Casimir bounds for a Heisenberg magnet on an infinite decorated chain of four sites per cell

Site i has spin sᵢ and spin vector Sᵢ (ħ = 1). H is the sum of h over all shifts of the site numbers by multiples of 4. Enclose the ground-state energy per cell, e₀, for
  (a) h = S₁·S₂ + S₁·S₃ + S₃·S₄ + S₃·S₆ + S₃·S₇ + S₄·S₅, with all spins 1
  (b) h = 2S₁·S₂ + 2S₁·S₃ + 2S₃·S₄ + 2S₃·S₆ + S₃·S₇ + S₄·S₅, with all spins 1/2
  (c) h = 2S₁·S₂ + S₁·S₃ + S₃·S₄ + 2S₃·S₆ + 2S₃·S₇ + S₄·S₅, with spin 1/2 on sites 1, 3 and 4; 3/2 on site 2

Bounds are rounded outwards (lower ones down, upper ones up). Percentages come from the rounded numbers as printed.

(a) Giving each term its own lowest eigenvalue, e₀ ≥ −12. Larger blocks can do better, and the addition of angular momenta solves some of them. Translates of a term count as the same term.

If the spins of two groups of sites add up to p ≥ q, the scalar product of their spin vectors is at least −q(p + 1). Allowing stars (a site with some of its neighbours), write h as the sum of the left sides in
  (1/2)S₅·(S₄ + S₆ + S₇) ≥ −(1/2)·1·4 = −2
  (1/2)S₆·(S₃ + S₅) ≥ −(1/2)·1·3 = −3/2
  (1/2)S₇·(S₃ + S₅ + S₈ + S₁₀ + S₁₁) ≥ −(1/2)·1·6 = −3
  (1/2)S₄·(S₃ + S₅) ≥ −3/2
The shared terms add up: 1/2 + 1/2 = 1 for S₄·S₅, S₁·S₂, S₁·S₃, S₃·S₆, S₃·S₄; (1/2)·2 = 1 for S₃·S₇. So e₀ ≥ −8. Allowing bipartite blocks (two groups with every bond between them) gains nothing.

For an upper bound, take the state, repeated every eight sites, with
  S₄ + S₆ + S₇ (spin 3) and S₅ coupled to spin 2 up, with scalar product −4 and ⟨S₄ᶻ⟩ = ⟨S₆ᶻ⟩ = ⟨S₇ᶻ⟩ = 8/9, ⟨S₅ᶻ⟩ = −2/3
  S₉ and S₈ + S₁₀ + S₁₁ (spin 3) coupled to spin 2 down, with scalar product −4 and ⟨S₈ᶻ⟩ = ⟨S₁₀ᶻ⟩ = ⟨S₁₁ᶻ⟩ = −8/9, ⟨S₉ᶻ⟩ = 2/3
In a group of sites at its largest spin p, Sᵢ acts as sᵢ/p times the group's spin, and an inner bond gives sᵢsⱼ. The moments follow from a rule: if spins p and q are coupled to total spin S with Sᶻ = S, the first has the mean z component [S(S+1) + p(p+1) − q(q+1)]/(2S + 2). A bond between separate factors of the state gives ⟨Sᵢᶻ⟩⟨Sⱼᶻ⟩. Two cells give e₀ ≤ [−4/3 − 4/3 + (−8/9)·(8/9) + (−8/9)·(8/9) + (−8/9)·(8/9) − 4/3 − 4/3 − 4/3 + (8/9)·(−8/9) + (8/9)·(−8/9) + (8/9)·(−8/9) − 4/3]/2 = −172/27 ≤ −6.3703.

Hence −8 ≤ e₀ ≤ −6.3703, a gap of 26% of the trial energy's depth below the spectrum's mean (at 0).

(b) Term by term, e₀ ≥ −15/2.

Allowing stars, write h as the sum of the left sides in
  S₃·S₄ ≥ −(1/2)·(3/2) = −3/4
  S₅·(S₄ + S₆ + S₇) ≥ −(1/2)·(5/2) = −5/4
  S₆·(S₃ + S₅) ≥ −(1/2)·2 = −1
  (1/2)S₃·(S₁ + S₄ + S₆) ≥ −(1/2)·(1/2)·(5/2) = −5/8
  (1/2)S₇·(S₃ + S₅ + S₈ + S₁₀ + S₁₁) ≥ −(1/2)·(1/2)·(7/2) = −7/8
Here 1 + 1/2 + 1/2 = 2 for S₃·S₄, S₁·S₃, S₃·S₆; 1 + 1 = 2 for S₁·S₂; (1/2)·2 = 1 for S₃·S₇. So e₀ ≥ −9/2 = −4.5. Allowing bipartite blocks gains nothing.

For an upper bound, take the state, repeated every four sites, with
  S₄ + S₆ (spin 1) and S₃ + S₅ (spin 1) coupled to spin 0, with scalar product −2
This gives ⟨h⟩ = 2·(−1/2) + 2·(−1/2) + 2·(−1/2) − 1/2 = −7/2 = −3.5.

Hence −4.5 ≤ e₀ ≤ −3.5, a gap of 29% of the trial energy's depth below the spectrum's mean (at 0). A ring of 12 sites gives −3.835 (uncertified).

(c) Term by term, e₀ ≥ −35/4.

Allowing stars, write h as the sum of the left sides in
  S₅·(S₄ + S₆) ≥ −(1/2)·3 = −3/2
  S₆·(S₃ + S₅) ≥ −1·(5/2) = −5/2
  S₇·(S₃ + S₅ + S₈ + S₁₀ + S₁₁) ≥ −(1/2)·(9/2) = −9/4
Here 1 + 1 = 2 for S₁·S₂, S₃·S₆; 1·2 = 2 for S₃·S₇. So e₀ ≥ −25/4 = −6.25. Allowing bipartite blocks gains nothing.

For an upper bound, take the state, repeated every eight sites, with
  S₄ + S₆ (spin 2) and S₃ + S₅ (spin 1) coupled to spin 1 down, with scalar product −3 and ⟨S₃ᶻ⟩ = ⟨S₅ᶻ⟩ = 1/4, ⟨S₄ᶻ⟩ = −3/8, ⟨S₆ᶻ⟩ = −9/8
  S₈ + S₁₀ (spin 2) and S₇ + S₉ (spin 1) coupled to spin 1 up, with scalar product −3 and ⟨S₇ᶻ⟩ = ⟨S₉ᶻ⟩ = −1/4, ⟨S₈ᶻ⟩ = 3/8, ⟨S₁₀ᶻ⟩ = 9/8
Two cells give e₀ ≤ [2·(−9/8) + (−1/4)·(1/4) − 3/8 + 2·(−9/8) + 2·(1/4)·(−1/4) − 3/8 + 2·(−9/8) + (1/4)·(−1/4) − 3/8 + 2·(−9/8) + 2·(−1/4)·(1/4) − 3/8]/2 = −87/16 = −5.4375.

Hence −6.25 ≤ e₀ ≤ −5.4375, a gap of 15% of the trial energy's depth below the spectrum's mean (at 0).